A one-dimensional mixture of three Bose gases and one Fermi gas with contact repulsion

Spinless particles fill an infinite line, with ħ = 1, total density 1 and pair potentials λc δ(x − x′). We bound the ground-state energy per particle, E, at λ = 0.02, 0.1, 1 and 2.

Species | Density | Mass | c with A | c with B | c with C | c with D
A (boson) | 0.5 | 1 | 8 | 2 | 3 | 0
B (boson) | 0.2 | 1 | 2 | 4 | 1 | 2
C (boson) | 0.2 | 1 | 3 | 1 | 6 | 3
D (fermion) | 0.1 | 1 | 0 | 2 | 3 | –

Bounds on E and e(γ) are rounded outwards (lower ones down, upper ones up). Gaps come from the printed numbers.

A Lieb–Liniger gas of density n, inverse mass μ and coupling g has the energy density μn³e(γ)/2, with γ = g/(μn). Here e rises from γ at weak coupling to π²/3, and is enclosed from its integral equation, at the unrounded γ. The lowest state of any symmetry is bosonic, so this is a lower bound for any set of species that share μ and g. Split H into such pieces, where the μ's of those that hold a species add to at most its 1/mass, and the g's of those that hold a pair to at most its λc. The pieces' energies add to a lower bound. Like fermions never meet, so their coupling counts as ∞.

λ | Piece | n | μ | g | γ | e(γ) ≥ | Energy
0.02 | BCD | 0.5 | 0.14 | 0.02 | 0.286 | 0.22615 | 0.001979
0.02 | AB | 0.7 | 0.29 | 0.04 | 0.197 | 0.16242 | 0.008078
0.02 | AC | 0.7 | 0.42 | 0.06 | 0.204 | 0.16764 | 0.012075
0.02 | BD | 0.3 | 0.08 | 0.02 | 0.833 | 0.55472 | 0.000599
0.02 | CD | 0.3 | 0.16 | 0.04 | 0.833 | 0.55472 | 0.001198
0.02 | A | 0.5 | 0.29 | 0.06 | 0.414 | 0.31182 | 0.005652
0.02 | D | 0.1 | 0.62 | ∞ | ∞ | 3.2898 | 0.001020
So E ≥ 0.03060.
0.1 | ABC | 0.9 | 0.2 | 0.1 | 0.556 | 0.3995 | 0.02912
0.1 | AB | 0.7 | 0.15 | 0.1 | 0.952 | 0.6156 | 0.01584
0.1 | AC | 0.7 | 0.28 | 0.2 | 1.02 | 0.6490 | 0.03116
0.1 | BD | 0.3 | 0.48 | 0.2 | 1.39 | 0.8161 | 0.00529
0.1 | CD | 0.3 | 0.519 | 0.3 | 1.93 | 1.024 | 0.00717
0.1 | A | 0.5 | 0.37 | 0.4 | 2.16 | 1.105 | 0.02555
0.1 | D | 0.1 | 0.001 | ∞ | ∞ | 3.289 | 2×10⁻⁶
So E ≥ 0.1141.
1 | ABC | 0.9 | 0.32 | 1 | 3.47 | 1.468 | 0.1712
1 | AB | 0.7 | 0.21 | 1 | 6.80 | 2.019 | 0.0727
1 | AC | 0.7 | 0.38 | 2 | 7.52 | 2.098 | 0.1367
1 | BD | 0.3 | 0.47 | 2 | 14.2 | 2.539 | 0.0161
1 | CD | 0.3 | 0.3 | 3 | 33.3 | 2.929 | 0.0119
1 | A | 0.5 | 0.09 | 4 | 88.9 | 3.146 | 0.0177
1 | D | 0.1 | 0.23 | ∞ | ∞ | 3.289 | 0.0004
So E ≥ 0.426.
2 | ABC | 0.9 | 0.41 | 2 | 5.42 | 1.835 | 0.2742
2 | AB | 0.7 | 0.21 | 2 | 13.6 | 2.513 | 0.0905
2 | AC | 0.7 | 0.38 | 4 | 15.0 | 2.573 | 0.1677
2 | BD | 0.3 | 0.38 | 4 | 35.1 | 2.945 | 0.0151
2 | CD | 0.3 | 0.207 | 6 | 96.6 | 3.157 | 0.0088
2 | D | 0.1 | 0.413 | ∞ | ∞ | 3.289 | 0.0007
So E ≥ 0.557. Unused coupling: AA 8.

From above, a group of species shares one Lieb–Liniger wavefunction, with μ averaged over its particles and g over its pairs. Groups that overlap are independent, and add the mean field λc n n′ for each two of their species. Separate domains divide the line; n is then the density inside one, and its energy is weighted by its share.

λ | Group | Domain (share) | n | μ | g | γ | e(γ) ≤ | Energy
0.02 | A | 1 (1) | 0.5 | 1 | 0.16 | 0.320 | 0.2498 | 0.015613
0.02 | B | 1 (1) | 0.2 | 1 | 0.08 | 0.400 | 0.3030 | 0.001212
0.02 | C | 1 (1) | 0.2 | 1 | 0.12 | 0.600 | 0.4259 | 0.001704
0.02 | D | 1 (1) | 0.1 | 1 | ∞ | ∞ | 3.290 | 0.001645
Mean field adds 0.012800, so E ≤ 0.03298.
0.1 | A | 1 (1) | 0.5 | 1 | 0.8 | 1.60 | 0.9024 | 0.05640
0.1 | B | 1 (1) | 0.2 | 1 | 0.4 | 2.00 | 1.051 | 0.00420
0.1 | C | 1 (1) | 0.2 | 1 | 0.6 | 3.00 | 1.353 | 0.00541
0.1 | D | 1 (1) | 0.1 | 1 | ∞ | ∞ | 3.290 | 0.00165
Mean field adds 0.06400, so E ≤ 0.1317.
1 | A | 1 (0.64) | 25/32 | 1 | 8 | 10.2 | 2.328 | 0.3552
1 | D | 1 (0.64) | 5/32 | 1 | ∞ | ∞ | 3.290 | 0.0040
1 | B | 2 (0.36) | 5/9 | 1 | 4 | 7.20 | 2.065 | 0.0637
1 | C | 2 (0.36) | 5/9 | 1 | 6 | 10.8 | 2.365 | 0.0730
Mean field adds 0.1111, so E ≤ 0.607.
2 | A | 1 (0.62) | 25/31 | 1 | 16 | 19.8 | 2.721 | 0.4424
2 | D | 1 (0.62) | 5/31 | 1 | ∞ | ∞ | 3.290 | 0.0043
2 | B | 2 (0.38) | 10/19 | 1 | 8 | 15.2 | 2.580 | 0.0715
2 | C | 2 (0.38) | 10/19 | 1 | 12 | 22.8 | 2.785 | 0.0771
Mean field adds 0.2105, so E ≤ 0.806.

Method | λ = 0.02 | λ = 0.1 | λ = 1 | λ = 2
E ≥, pieces of one species (0.04 s per λ) | 0.02017 | 0.0676 | 0.187 | 0.208
E ≥, pieces of up to two species (0.1 s) | 0.03023 | 0.1109 | 0.389 | 0.477
E ≥, pieces of up to three species (0.1 s) | 0.03060 | 0.1141 | 0.426 | 0.557
E ≥, pieces of up to four species (0.1 s) | 0.03060 | 0.1141 | 0.426 | 0.557
E ≤, all independent | 0.03298 | 0.1317 | 0.828 | 1.489
E ≤, one group | 1.64494 | 1.6450 | 1.645 | 1.645
E ≤, all apart | 0.08394 | 0.2753 | 1.026 | 1.264
E ≤, best grouping | 0.03298 | 0.1317 | 0.607 | 0.806
best gap/upper bound | 7.2% | 13% | 30% | 31%